When does the well r e^(−r) + 4r e^(−2r) first bind in the s wave? Pointwise and averaged bounds

Take H = −∇² − g v(r) (ħ = 1, mass ½) in the continuum in three dimensions, with v(r) = r e^(−r) + 4r e^(−2r). Bound states with ℓ = 0 appear at g = g₁, g₂, …. Write the radial function at zero energy as f/r, and bound g₁ by iterating from f₀ = 1 − e^(−2r). Compare the start 1 − e^(−3r), and the case of v multiplied by e^(−r).

Bounds are rounded outwards (lower ones down, upper ones up), and Temple's parameter ρ is rounded down. Errors and gaps come from the printed numbers.

Let h = Gf be the bounded solution of −h″ = v f with h(0) = 0. G has a positive kernel and eigenvalues 1/gⱼ, so g₁ lies between the extremes of f/Gf for any positive f (Collatz–Wielandt). Put fₙ₊₁ = Gfₙ.

v f₀ = r e^(−r) + 4r e^(−2r) − r e^(−3r) − 4r e^(−4r)
f₁ = 605/216 − (2 + r)e^(−r) − (1 + r)e^(−2r) + (2/27 + r/9)e^(−3r) + (1/8 + r/4)e^(−4r)
f₀/f₁ has its minimum 1/(605/216) = 216/605 ≈ 0.35702 at r = ∞, and has its maximum, from the slopes, 2/(59/36) = 72/59 ≈ 1.2203 at r = 0.
v f₁ = 605r e^(−r)/216 + (497r/54 − r²)e^(−2r) − (9r + 5r²)e^(−3r) − (106r/27 + 35r²/9)e^(−4r) + (91r/216 + 25r²/36)e^(−5r) + (r/2 + r²)e^(−6r)
f₂ = 907139/144000 − (605/108 + 605r/216)e^(−r) − (52/27 + 389r/216 − r²/4)e^(−2r) + (28/27 + 47r/27 + 5r²/9)e^(−3r) + (739/3456 + 211r/432 + 35r²/144)e^(−4r) − (181/13500 + 211r/5400 + r²/36)e^(−5r) − (1/108 + 7r/216 + r²/36)e^(−6r)
f₁/f₂ has its minimum (605/216)/(907139/144000) = 1210000/2721417 ≈ 0.44462 at r = ∞, and has its maximum, from the slopes, (59/36)/(22793/7200) = 11800/22793 ≈ 0.51770 at r = 0. Then f₃ and f₄ are found in the same way, but not written out.

G is symmetric, so aᵢ₊ⱼ = ∫₀^∞ v fᵢ fⱼ dr depends only on i + j, and each aₖ/aₖ₊₁ is a Rayleigh quotient above g₁.
a₀ = 1 + 1 − 2/9 − 1/2 + 1/25 + 1/9 = 643/450 ≈ 1.428889
a₁ ≈ 2.8711948, a₀/a₁ ≈ 0.4976635
a₂ ≈ 6.0697604, a₁/a₂ ≈ 0.4730326
a₃ ≈ 12.938226, a₂/a₃ ≈ 0.4691339
a₄ ≈ 27.618199, a₃/a₄ ≈ 0.4684674

Temple's inequality needs a number ρ ≤ g₂. Here Tr G = ∫ r v dr = 3, so g₁ ≤ a₁/a₂ ≤ 0.4731 gives g₂ ≥ 1/(3 − 1/0.4731) ≥ 1.12. With ρ = 1.12, g₁ ≥ (ρaₖ₊₁ − aₖ)/(ρaₖ₊₂ − aₖ₊₁) if the numerator is positive, and k = 0 gives about 1.78685/3.92694. The row for fₙ gives the extremes of fₙ₋₁/fₙ, and then Temple's lower and Rayleigh's upper bound from the unrounded moments up to a₂ₙ, each pair with its relative gap.

iterate | least ratio | greatest | gap/g₁ | Temple | Rayleigh | gap/g₁
f₁ | 0.357 | 1.221 | 184% | 0.455 | 0.4731 | 3.9%
f₂ | 0.444 | 0.518 | 16% | 0.46798 | 0.46847 | 0.10%
f₃ | 0.4637 | 0.4755 | 2.5% | 0.468314 | 0.4683297 | 0.0034%
f₄ | 0.46746 | 0.4696 | 0.46% | 0.46832479 | 0.46832528 | 0.00010%

A validated node count gives 0.468325128 < g₁ < 0.468325129, and g₂ ≈ 2.624. Measured from the middle of that interval, the last step divided the least ratio's error by 5.3 and Rayleigh's by 30. Knowing g₂ ≥ 2.62 would raise Temple's bound at f₂ to 0.4683223, and cut its error from 0.074% to 0.00060%.

Starting instead from f₀ = 1 − e^(−3r):
v f₀ = r e^(−r) + 4r e^(−2r) − r e^(−4r) − 4r e^(−5r)
f₁ = 11619/4000 − (2 + r)e^(−r) − (1 + r)e^(−2r) + (1/32 + r/16)e^(−4r) + (8/125 + 4r/25)e^(−5r)
f₀/f₁ has its minimum 1/(11619/4000) = 4000/11619 ≈ 0.34426 at r = ∞, and has its maximum, from the slopes, 3/(711/400) = 400/237 ≈ 1.6878 at r = 0. Then f₂ is found in the same way, but not written out.
a₀ = 1 + 1 − 1/8 − 8/25 + 1/49 + 1/16 = 32103/19600 ≈ 1.637908
a₁ ≈ 3.177297, a₀/a₁ ≈ 0.5155036
a₂ ≈ 6.682832, a₁/a₂ ≈ 0.4754417
So a₁/a₂ gives g₁ ≤ 0.4755, an error of 1.5% instead of 1.0%, and f₁/f₂ lies between 0.440 and 0.534, a gap of 20% instead of 16%.

For v multiplied by e^(−r), from f₀ = 1 − e^(−2r):
v f₀ = r e^(−2r) + 4r e^(−3r) − r e^(−4r) − 4r e^(−5r)
f₁ = 48713/108000 − (1/4 + r/4)e^(−2r) − (8/27 + 4r/9)e^(−3r) + (1/32 + r/16)e^(−4r) + (8/125 + 4r/25)e^(−5r)
f₀/f₁ has its minimum 1/(48713/108000) = 108000/48713 ≈ 2.2171 at r = ∞, and has its maximum, from the slopes, 2/(1699/3600) = 7200/1699 ≈ 4.2378 at r = 0. Then f₂ is found in the same way, but not written out.
a₀ = 1/4 + 4/9 − 1/8 − 8/25 + 1/36 + 4/49 = 31651/88200 ≈ 0.3588549
a₁ ≈ 0.14084927, a₀/a₁ ≈ 2.547794
a₂ ≈ 0.055907530, a₁/a₂ ≈ 2.519326
a₃ ≈ 0.022229101, a₂/a₃ ≈ 2.515060
a₄ ≈ 0.0088407857, a₃/a₄ ≈ 2.514381
Tr G = 59/108 ≈ 0.54630 and g₁ ≤ a₁/a₂ ≤ 2.52 allow ρ = 6.69. Temple's quotient at f₂ is about 0.09280515/0.03691576, so the moments give 2.51397 ≤ g₁ ≤ 2.51439, while f₁/f₂ lies between 2.457 and 2.63. These gaps are 0.017% and 6.9% of the node count's g₁ ≈ 2.514.